Thermal magnetization of the spin-½ Heisenberg ferromagnet in a field on the two-sided comb at T = 8

The infinite two-sided comb has sites A, B and C in each cell (x). With a bare letter meaning cell 0, the bonds of type 1 are the translates of A–A(1); those of type 2 are the translates of A–B and A–C. Each site has Pauli matrices σ = (X, Y, Z), and H is the sum of −σᵢ·σⱼ over bonds of type 1, −(1/2) σᵢ·σⱼ over bonds of type 2 and −Zᵢ over sites. Bound ⟨Z₁⟩, where spin 1 is on A, in any equilibrium state at temperature T = 8 that has all of H's symmetries.

Bounds are rounded outwards (lower ones down, upper ones up), unless marked "about". Gaps come from the printed numbers.

In equilibrium no local operator a can lower the free energy, which gives the energy–entropy balance ⟨a†[H,a]⟩/T ≥ ⟨a†a⟩ ln(⟨a†a⟩/⟨aa†⟩). The right side is convex, and so at least its tangent (1 + t)⟨a†a⟩ − c⟨aa†⟩ whenever c ≥ eᵗ.

Number the nearby sites 2 = A(1), 3 = A(−1), 4 = B, 5 = C, 6 = A(2), 7 = B(1), 8 = C(1). Then [H, X₁] = 2iZ₁Y₂ + 2iZ₁Y₃ − 2iY₁Z₂ − 2iY₁Z₃ + iZ₁Y₄ − iY₁Z₄ + iZ₁Y₅ − iY₁Z₅ − 2iY₁ and [H, Z₁] = 2iY₁X₂ + 2iY₁X₃ − 2iX₁Y₂ − 2iX₁Y₃ + iY₁X₄ − iX₁Y₄ + iY₁X₅ − iX₁Y₅, and so on. Symmetry, with complex conjugation, reduces the averages needed below to m₁ = ⟨Z₁⟩, m₂ = ⟨X₁X₂⟩, m₃ = ⟨Z₁Z₂⟩, m₄ = ⟨X₁X₄⟩, m₅ = ⟨Z₁Z₄⟩, m₆ = ⟨Z₄⟩, m₇ = ⟨Z₂Z₃⟩ and m₈ = ⟨Z₂Z₄⟩. Each inequality is scaled to whole numbers.

For a lower bound:
a = X₂ + iY₂ has ⟨a†a⟩ = 2 − 2m₁, ⟨aa†⟩ = 2 + 2m₁ and ⟨a†[H,a]⟩ = −4 − 4m₁ + 8m₂ + 8m₃ + 4m₄ + 4m₅ − 4m₆, and with t = 1/4, c = 9/7 gives −6 + 64m₁ + 14m₂ + 14m₃ + 7m₄ + 7m₅ − 7m₆ ≥ 0.
a = X₂ − X₁Z₂ + iY₁ − iZ₁Y₂ has ⟨a†a⟩ = 4 + 4m₃, ⟨aa†⟩ = 4 − 4m₃ and ⟨a†[H,a]⟩ = 8 + 32m₁ + 16m₂ + 16m₃ + 16m₄ + 8m₅ + 8m₇ + 8m₈, and with t = 1/2, c = 5/3 gives 5 + 12m₁ + 6m₂ − 32m₃ + 6m₄ + 3m₅ + 3m₇ + 3m₈ ≥ 0.
a = X₂ − X₁ + iY₁Z₂ − iZ₁Y₂ has ⟨a†a⟩ = 4 + 4m₃, ⟨aa†⟩ = 4 − 8m₂ − 4m₃ and ⟨a†[H,a]⟩ = 16 + 16m₁ + 16m₂ + 24m₃ + 16m₄ + 8m₅ + 8m₇ + 8m₈, and with t = 1, c = 11/4 gives 5 + 2m₁ − 20m₂ − 16m₃ + 2m₄ + m₅ + m₇ + m₈ ≥ 0.
The positive operator (1 − X₁X₄)(1 − Y₁Y₄) gives 1 − 2m₄ − m₅ ≥ 0.
The positive operator (1 + Z₄)(1 − Z₁) gives 1 − m₁ − m₅ + m₆ ≥ 0.
Added with weights 14, 1, 10, 61, 48, these make 80 + 880m₁ + 2m₂ + 4m₃ + 2m₄ + 2m₅ − 50m₆ + 13m₇ + 13m₈ ≥ 0. As no m exceeds 1 in size, m₁ ≥ −83/440, about −0.189.

For an upper bound:
a = X₂ − iY₂ has ⟨a†a⟩ = 2 + 2m₁, ⟨aa†⟩ = 2 − 2m₁ and ⟨a†[H,a]⟩ = 4 + 12m₁ + 8m₂ + 8m₃ + 4m₄ + 4m₅ + 4m₆, and with t = 1, c = 11/4 gives 4 − 16m₁ + 2m₂ + 2m₃ + m₄ + m₅ + m₆ ≥ 0.
The positive operator (1 − X₁X₃)(1 − Y₁Y₃) gives 1 − 2m₂ − m₃ ≥ 0.
The positive operator (1 − X₁X₄)(1 − Y₁Y₄) gives 1 − 2m₄ − m₅ ≥ 0.
Added with weights 2, 2, 1, these make 11 − 32m₁ + 2m₃ + m₅ + 2m₆ ≥ 0. As no m exceeds 1 in size, m₁ ≤ 1/2.

Imposing this for every a on k connected sites, at 12 equally spaced t up to ±0.6875, with stationarity and positive density matrices on k + 1 sites, is a semidefinite program. Gaps are relative to a 14-site cluster's uncertified 0.17.
k | shapes of k sites | unknown averages | m₁ ≥ | m₁ ≤ | gap | time
1 | 2 | 6 | −0.198 | 0.442 | 376% | 0.2 s
2 | 2 | 22 | 0.082 | 0.252 | 100% | 0.3 s
3 | 3 | 110 | 0.123 | 0.220 | 57% | 5 s

At k = 3, the range is [−1.000, 1.000] without the balance inequalities, [0.114, 0.366] with only the negative t, [0.100, 0.221] with only the positive t, and [0.122, 0.226] with four t up to ±0.5625. Leaving out stationarity changes neither end by as much as 0.001. At other temperatures, with the t spaced to suit, it is [0.031, 0.038] at T = 32, [0.062, 0.086] at T = 16, [0.234, 0.553] at T = 4 and [0.452, 0.904] at T = 2.